Error bounds on the π population of C2 in thiazole

Thiazole, C₃H₃NS, is the planar ring S–CH–N–CH–CH, numbered 1 to 5 in that order. The ring atoms lie on a circle in the yz plane, with z pointing from its centre to S1 and numbers increasing from +z towards +y, and outside bonds are radial. It has S1–C2 = 1.73, C2–N3 = 1.31, N3–C4 = 1.35, C4–C5 = 1.39, C5–S1 = 1.71 and C–H = 1.09 Å. Ĥ is the Coulomb Hamiltonian of 6 π electrons (38 more are frozen) in 5 orbitals: π₁² π₂² π₃² of Hartree–Fock (RHF) in cc-pVDZ, and the 2 virtual π combinations closest to the STO-3G space. Its rounded integrals define a finite-basis problem, not the continuum one. Energies are in mEh, with totals counted from E(RHF) = −567.303 Eh. The Fock levels are π₁ −560 (26% on N3), π₂ −385 (50% on S1), π₃ −340 (31% each on C4 and C5), π₄ 197 (36% on C2) and π₅ 332 (40% on C4). Percentages are uncertified weights of orbitals on atoms and, below, of vectors in excitations i → a of the RHF determinant (only the largest are listed).

ψ is the lowest of 50 ¹A′ states (in Cs), and A is the π population of C2, the number of electrons in its atomic orbital. Operators are projected on these states. Atomic orbitals are the valence STO-3G functions, projected on the active orbitals and Löwdin-orthogonalized. Enclose ⟨A⟩ in ψ from the means E, a and standard deviations σ, Δ of Ĥ, A in trial states φ: the normalized Møller–Plesset wavefunctions through a given order. A sharp floor under the second level may be used. Bounds are rounded outwards. Widths are taken from the printed bounds; other table entries, intermediate steps and diagnostics use unrounded values.

As an exception, ratios quoted in the text come from the printed numbers. Bounds on sin θ and the margin after ± are rounded up, and the worst-case cos θ down.

The one-electron matrix of A has the rounded eigenvalues 0 (×4), 1. Filling the unrounded ones from either end with 3 pairs gives A₋ = 0 ≤ A ≤ A₊ = 2. Shell by shell, RHF gives 2×0.2155 (π₁) + 2×0.0447 (π₂) + 2×0.2528 (π₃) ≈ 1.026. The determinant's Δ² = 2×0.302² (π₃ → π₄) + 2×0.279² (π₁ → π₄) + 2×0.178² (π₃ → π₅) + 2×0.164² (π₁ → π₅) + 2×0.127² (π₂ → π₄) + 2×0.0749² (π₂ → π₅) ≈ 0.71², and its σ² = 199² is 15% π₃² → π₄², 14% π₁ π₃ → π₄ π₅ and 12% π₃² → π₅². The second ¹A′ level (32% π₂ → π₄), rounded down, is β = 247. A verified Cholesky factorization of Ĥ − β plus a rank-one term proves that only ψ lies below it (this step needs the whole matrix, and is not timed below).

Write ψ = φ cos θ + χ sin θ, with χ ⊥ φ. Any admixture of levels above β adds to the spread of φ's energy, so (Temple, Eckart) tan θ ≤ σ/(β − E), which for order 1 is 84.09/(247 + 40.1): at worst, sin θ = 0.2811 and cos θ = 0.9596. If B ⪰ 0 has mean b in φ, Cauchy–Schwarz gives ⟨B⟩ ≥ ⟨ψ|B|φ⟩²/b ≥ (b cos θ − Δ sin θ)²/b for a positive bracket (Weinhold). Here a = 1.028 and Δ = 0.6478. For B = A the bracket is 1.028×0.9596 − 0.6478×0.2811 = 0.804, so ⟨A⟩ ≥ 0.804²/1.028 ≈ 0.62. For B = 2 − A the bracket is 0.972×0.9596 − 0.6478×0.2811 = 0.751, so ⟨A⟩ ≤ 2 − 0.751²/0.972 < 1.43. Without Δ, the bound a ± (A₊ − A₋) sin θ = 1.028 ± 0.563 is 1.4 times as wide.

The same steps for each trial state, with the milliseconds taken to find it, give:
φ | dimension | ms | E | σ | a | Δ | sin θ ≤ | lower | upper
RHF | 1 | <0.1 | 0.0 | 199 | 1.026 | 0.707 | 0.627 | 0.12 | 1.90
order 1 | 28 | <0.1 | −40.1 | 84.1 | 1.028 | 0.648 | 0.282 | 0.62 | 1.43
order 2 | 50 | <0.1 | −47.5 | 41.3 | 1.035 | 0.620 | 0.139 | 0.85 | 1.22
order 3 | 50 | 0.1 | −49.3 | 21.1 | 1.038 | 0.606 | 0.0712 | 0.94 | 1.13
order 4 | 50 | 0.1 | −49.7 | 10.9 | 1.039 | 0.600 | 0.0367 | 0.993 | 1.084
order 6 | 50 | 0.2 | −49.8 | 2.81 | 1.039 | 0.595 | 0.00948 | 1.027 | 1.051
order 8 | 50 | 0.2 | −49.9 | 0.671 | 1.0387 | 0.594 | 0.00227 | 1.0359 | 1.0414

The RHF value, 1.02604, is first excluded by order 6, and order 8 proves that correlation in this space raises ⟨A⟩ by 0.0098 to 0.0154. The width at order 8 is 44% of 0.0126, the distance from RHF's 1.0260 to the uncertified true 1.0386.

Diagonalization (uncertified) gives E₀ = −49.85 and ⟨A⟩ = 1.03862, and locates the slack. For some of the trial states, the table compares the bound on sin θ that an exact E₀ would allow with the true value, and then shows what the error χ is made of and how much it changes ⟨A⟩:
φ | E − E₀ | Eckart's √((E − E₀)/(β − E₀)) | true sin θ | χ | unsigned cosine of χ and (A − a)φ | linear term, sin 2θ ⟨χ, Aφ⟩ | ⟨A⟩ − a
order 1 | 9.8 | 0.19 | 0.12 | 89% doubles | 0.074 | 0.011 | 0.011
order 2 | 2.4 | 0.090 | 0.061 | 79% doubles | 0.052 | 0.0039 | 0.0037
order 3 | 0.60 | 0.046 | 0.031 | 71% doubles | 0.019 | 0.00072 | 0.00069
order 4 | 0.16 | 0.023 | 0.016 | 64% doubles | 0.010 | −0.00020 | −0.00021
order 6 | 0.010 | 0.0059 | 0.0042 | 54% doubles | 0.046 | −0.00023 | −0.00023

At order 2, the bound on sin θ is 2.3 times the truth: it allows for an error only 297 above E₀, while the root-mean-square excitation is 682. For order 2, (A − a)φ is 97% singles and χ mainly doubles, and taking the two as parallel overstates the linear term 19-fold.

With order 8's sin θ ≤ 0.00227, the same quantity at some other places is bounded too:
place | range | RHF | a | Δ | lower | upper
S1 | [0, 2] | 1.678 | 1.6939 | 0.489 | 1.6916 | 1.6962
N3 | [0, 2] | 1.1551 | 1.1339 | 0.596 | 1.1311 | 1.1366
C4 | [0, 2] | 1.0217 | 1.0259 | 0.605 | 1.0231 | 1.0287
C5 | [0, 2] | 1.1192 | 1.1076 | 0.592 | 1.1049 | 1.1103

This proves the order C4 < C2 < C5 < N3 < S1.